Bounds on the spin states of a dimer of corner-sharing t₂g ions with eight electrons

The cluster has six orbitals and eight electrons, with model parameters in eV:
- ion A: orbitals xz, yz and xy at ε = 0, with xz raised by 0.3; U = 1.5, J = 0.3
- ion B: orbitals xz, yz and xy at ε = −2, with xz raised by 0.3; U = 1.5, J = 0.3
Each atom has Σ εᵢnᵢ + U Σ nᵢ↑nᵢ↓, plus Kanamori's (U − 5J/2)nᵢnⱼ − 2J Sᵢ·Sⱼ + J(c†ᵢ↑c†ᵢ↓cⱼ↓cⱼ↑ + h.c.) for each pair of its orbitals. The hopping −t Σσ (c†ᵢσ cⱼσ + h.c.) has t = 0.3 for A(xz)–B(xz) and A(yz)–B(yz).

E(S) is this finite model's lowest energy with total spin S, measured from 1.4 eV, the rounded minimum without hopping. Which spin is lowest, and how much of the Hilbert space does a proof need?

Bounds are rounded outwards (lower ones down, upper ones up, after a tiny safety margin that can shift even round values). Unless stated otherwise, differences and percentages come from the printed numbers.

Write n(s) for an atom with n electrons and spin s. The atomic multiplets used below are
- A: 2(1) at 0.6; 3(3/2) at 2.1; 3(1/2) at 2.876, 3 and 3.724; 4(1) at 5.4 and 5.7; 4(0) at 6; 5(1/2) at 9.6
- B: 3(1/2) at −3.124 and −2.276; 4(1) at −2.6; 4(0) at −2.168, −2, −1.7 and −0.932; 5(1/2) at −0.7 and −0.4; 6(0) at 2.1

Sort the states of spin S into classes by the multiplet on each atom. If a state's parts have lengths xₖ, then ⟨H⟩ ≥ Σ fₖxₖ² − 2Σ τₖₗxₖxₗ, where fₖ is class k's atomic energy and τₖₗ, for l < k, is the norm of the hopping between two classes. So this comparison matrix's lowest eigenvalue bounds E(S) from below. H also conserves the parity of the electron count in each of {A(xz), B(xz)}, {A(yz), B(yz)}, A(xy) and B(xy), so each parity sector can have its own matrix, and E(S) is at least the least of their bounds. Numerically a lowest state lies in (even, odd, odd, even) for S = 1 and 2. There the matrix has 13 classes for S = 1 and two classes for S = 2.

class | A B | f | τ to earlier rows, S = 1 | τ to earlier rows, S = 2 | x² at the bound, S = 1 | true weight
1 | 3(3/2) 5(1/2) | 0 | – | – | 0.833 | 0.863
2 | 3(1/2) 5(1/2) | 0.9 | – | no such state | 0.023 | 0.010
3 | 3(1/2) 5(1/2) | 1.076 | – | no such state | 0.014 | 0.011
4 | 2(1) 6(0) | 1.3 | 0.346 to 1, 0.245 to 2, 0.277 to 3 | no such state | 0.066 | 0.063
5 | 4(1) 4(1) | 1.4 | 0.173 to 1, 0.245 to 2, 0.277 to 3 | 0.300 to 1 | 0.022 | 0.018
6 | 3(1/2) 5(1/2) | 1.924 | 0.115 to 4, 0.115 to 5 | no such state | 0.001 | 0.0007
7 | 4(0) 4(1) | 2 | 0.300 to 2, 0.196 to 3, 0.0812 to 6 | no such state | 0.001 | 0.0005
8 | 4(1) 4(0) | 2 | 0.245 to 1, 0.173 to 2, 0.196 to 3, 0.0812 to 6 | no such state | 0.016 | 0.012
9 | 4(1) 4(0) | 2.132 | 0.322 to 1, 0.228 to 2, 0.0300 to 3, 0.0723 to 6 | no such state | 0.021 | 0.020
10 | 4(1) 4(0) | 2.6 | 0.0812 to 3, 0.196 to 6 | no such state | 0.00005 | <10⁻⁵
11 | 4(1) 4(0) | 3.368 | 0.128 to 1, 0.0904 to 2, 0.0754 to 3, 0.182 to 6 | no such state | 0.002 | 0.001
12 | 5(1/2) 3(1/2) | 5.076 | 0.277 to 5, 0.196 to 7, 0.196 to 8, 0.288 to 9, 0.0812 to 10, 0.0268 to 11 | no such state | 0.0005 | 0.0004
13 | 5(1/2) 3(1/2) | 5.924 | 0.115 to 5, 0.0812 to 7, 0.0812 to 8, 0.0344 to 9, 0.196 to 10, 0.225 to 11 | no such state | 0.00006 | 0.00004

With their entries unrounded, the matrices' lowest eigenvalues are at least −0.2166 and −0.0616. Next, keep all states below a cut in f. Alone they give an upper bound. Keeping their coupling to the rest, whose own block is replaced by floors from its comparison matrix, gives a lower bound. For S = 1 the cuts keep 8, 69 and 102 of 105 states. The last row is a verified diagonalization, and the others took 0.3 s in all.

method | E(1) | E(2)
classes by charge alone | ≥ −0.375 | ≥ −0.122
classes by multiplet | ≥ −0.223 | ≥ −0.063
classes by multiplet and parity | ≥ −0.217 | ≥ −0.062
cut at 1 eV | [−0.217, 0.001] | [−0.062, 0.001]
cut at 3 eV | [−0.202, −0.194] | [−0.062, −0.061]
cut at 6 eV | [−0.202, −0.201] | [−0.062, −0.061]
all states | [−0.2016, −0.2015] | [−0.0616, −0.0615]

For S = 1 the multiplet bound in the sector shown misses the last row's upper end by 0.0151 eV, or 7.5% of |E(1)|, which measures the gain from hopping. Making the true state's couplings between classes all negative accounts for 52% of the unrounded slack; that part is interference around loops of classes. The ground state is a triplet, as the same diagonalization puts the spins not shown at or above 0.42 eV, and the quintet is 139.9 to 140.1 meV higher. Given its upper bound, the rows down to classes by charge alone already exclude the other spin shown.

With every hopping scaled, the bound by multiplet and parity and a numerical eigenvector give these brackets.

factor | E(1) | E(2) | width/|E(1)|
0.25 | [−0.01243, −0.01235] | [−0.00401, −0.00400] | 0.65%
0.5 | [−0.0508, −0.0497] | [−0.01590, −0.01589] | 2.2%
1.5 | [−0.505, −0.448] | [−0.13217, −0.13216] | 13%
2 | [−0.881, −0.764] | [−0.22196, −0.22195] | 15%